A sum of squares for two coupled anharmonic coordinates

(a) A particle in two dimensions has H = −∇² + V with V = y⁴/4 − 2xy² + 9x² − y² (ħ²/2m = 1). E₀ is its lowest energy. Enclose E₀ between a sum of squares and a Gaussian.
(b) As in (a), with V = 4y⁴ − 2xy² + 9x² − y².
(c) As in (a), with V = 9y⁴ − 2xy² + 9x² − y².

Bounds are rounded outwards (lower ones down, upper ones up). Gaps and percentages come from the rounded numbers as printed.

(a) For any real vector field W, H = ΣAᵢ†Aᵢ + U with Aᵢ = ∂ᵢ + Wᵢ and U = V + div W − |W|². So E₀ ≥ min U.

W = (x, 0) has div W = 1 and |W|² = x², so
  U = y⁴/4 − 2xy² + 8x² − y² + 1
    = (1/4)(y² − 4x − 2)² + 4(x − 1/2)² − 1
and E₀ ≥ −1.

W = (13x/6 − 5/6, 0) has div W = 13/6 and |W|² = 169x²/36 − 65x/18 + 25/36, so
  U = y⁴/4 − 2xy² + 155x²/36 − y² + 65x/18 + 53/36
    = (1/4)(y² − 4x − 2)² + (11/36)(x − 7/11)² + 23/66
and E₀ ≥ 23/66 > 0.34.

W = (3x − y²/3, 0) has div W = 3 and |W|² = y⁴/9 − 2xy² + 9x², so
  U = 5y⁴/36 − y² + 3
    = (5/36)(y² − 18/5)² + 6/5
and E₀ ≥ 6/5 = 1.2.

Upper bound. Let ψ² be Gaussian with variances (α, β) and mean (x₀, 0), so that its kinetic energy is 1/(4α) + 1/(4β). Here ⟨V⟩ = 3β²/4 − 2x₀β + 9x₀² + 9α − β. With α = 1/6, β = 1 and x₀ = 0, E₀ ≤ (3/2 + 1/4) + (3/4 + 3/2 − 1) = 3.

So 1.20 ≤ E₀ ≤ 3.00, a gap of 43% of the zero-point energy (4.21). Numerically (uncertified) E₀ ≈ 2.413. On the same scale the lower bounds −1.00, 0.34 and 1.20 miss it by 81%, 49% and 29%, and the upper by 14%.

(b) W = (2x, 2y) has div W = 4 and |W|² = 4x² + 4y², so
  U = 4y⁴ − 2xy² + 5x² − 5y² + 4
    = 4(y² − x/4 − 5/8)² + (19/4)(x − 5/38)² + 179/76
and E₀ ≥ 179/76 > 2.35.

W = (8x/3, 4y/3) has div W = 4 and |W|² = 64x²/9 + 16y²/9, so
  U = 4y⁴ − 2xy² + 17x²/9 − 25y²/9 + 4
    = 4(y² − x/4 − 25/72)² + (59/36)(x − 25/118)² + 65839/19116
and E₀ ≥ 65839/19116 > 3.44.

W = (29x/10 − 1/8, 7y/5) has div W = 43/10 and |W|² = 841x²/100 + 49y²/25 − 29x/40 + 1/64, so
  U = 4y⁴ − 2xy² + 59x²/100 − 74y²/25 + 29x/40 + 1371/320
    = 4(y² − x/4 − 3/8)² + (17/50)(x − 5/136)² + y²/25 + 40489/10880
and E₀ ≥ 40489/10880 > 3.72.

Upper bound. Here ⟨V⟩ = 12β² − 2x₀β + 9x₀² + 9α − β. With α = 1/6, β = 1/4 and x₀ = 0, E₀ ≤ (3/2 + 1) + (3/4 + 3/2 − 1/4) = 9/2 = 4.5.

So 3.72 ≤ E₀ ≤ 4.50, a gap of 17% of the zero-point energy (4.50). Numerically (uncertified) E₀ ≈ 4.435. On the same scale the lower bounds 2.35, 3.44 and 3.72 miss it by 46%, 22% and 16%, and the upper by 1.4%.

(c) W = (5x/2, 5y/2) has div W = 5 and |W|² = 25x²/4 + 25y²/4, so
  U = 9y⁴ − 2xy² + 11x²/4 − 29y²/4 + 5
    = 9(y² − x/9 − 5/12)² + (95/36)(x − 3/19)² + y²/4 + 1025/304
and E₀ ≥ 1025/304 > 3.371.

W = (11x/4, 2y) has div W = 19/4 and |W|² = 121x²/16 + 4y², so
  U = 9y⁴ − 2xy² + 23x²/16 − 5y² + 19/4
    = 9(y² − x/9 − 5/18)² + (191/144)(x − 40/191)² + 1527/382
and E₀ ≥ 1527/382 > 3.997.

W = (35x/12 − 1/12, 2y) has div W = 59/12 and |W|² = 1225x²/144 + 4y² − 35x/72 + 1/144, so
  U = 9y⁴ − 2xy² + 71x²/144 − 5y² + 35x/72 + 707/144
    = 9(y² − x/9 − 5/18)² + (55/144)(x − 1/11)² + 139/33
and E₀ ≥ 139/33 > 4.212.

Upper bound. Here ⟨V⟩ = 27β² − 2x₀β + 9x₀² + 9α − β. With α = 1/6, β = 1/6 and x₀ = 0, E₀ ≤ (3/2 + 3/2) + (3/4 + 3/2 − 1/6) = 61/12 < 5.084.

So 4.212 ≤ E₀ ≤ 5.084, a gap of 17% of the zero-point energy (5.05). Numerically (uncertified) E₀ ≈ 5.0220. On the same scale the lower bounds 3.371, 3.997 and 4.212 miss it by 33%, 20% and 16%, and the upper by 1.2%.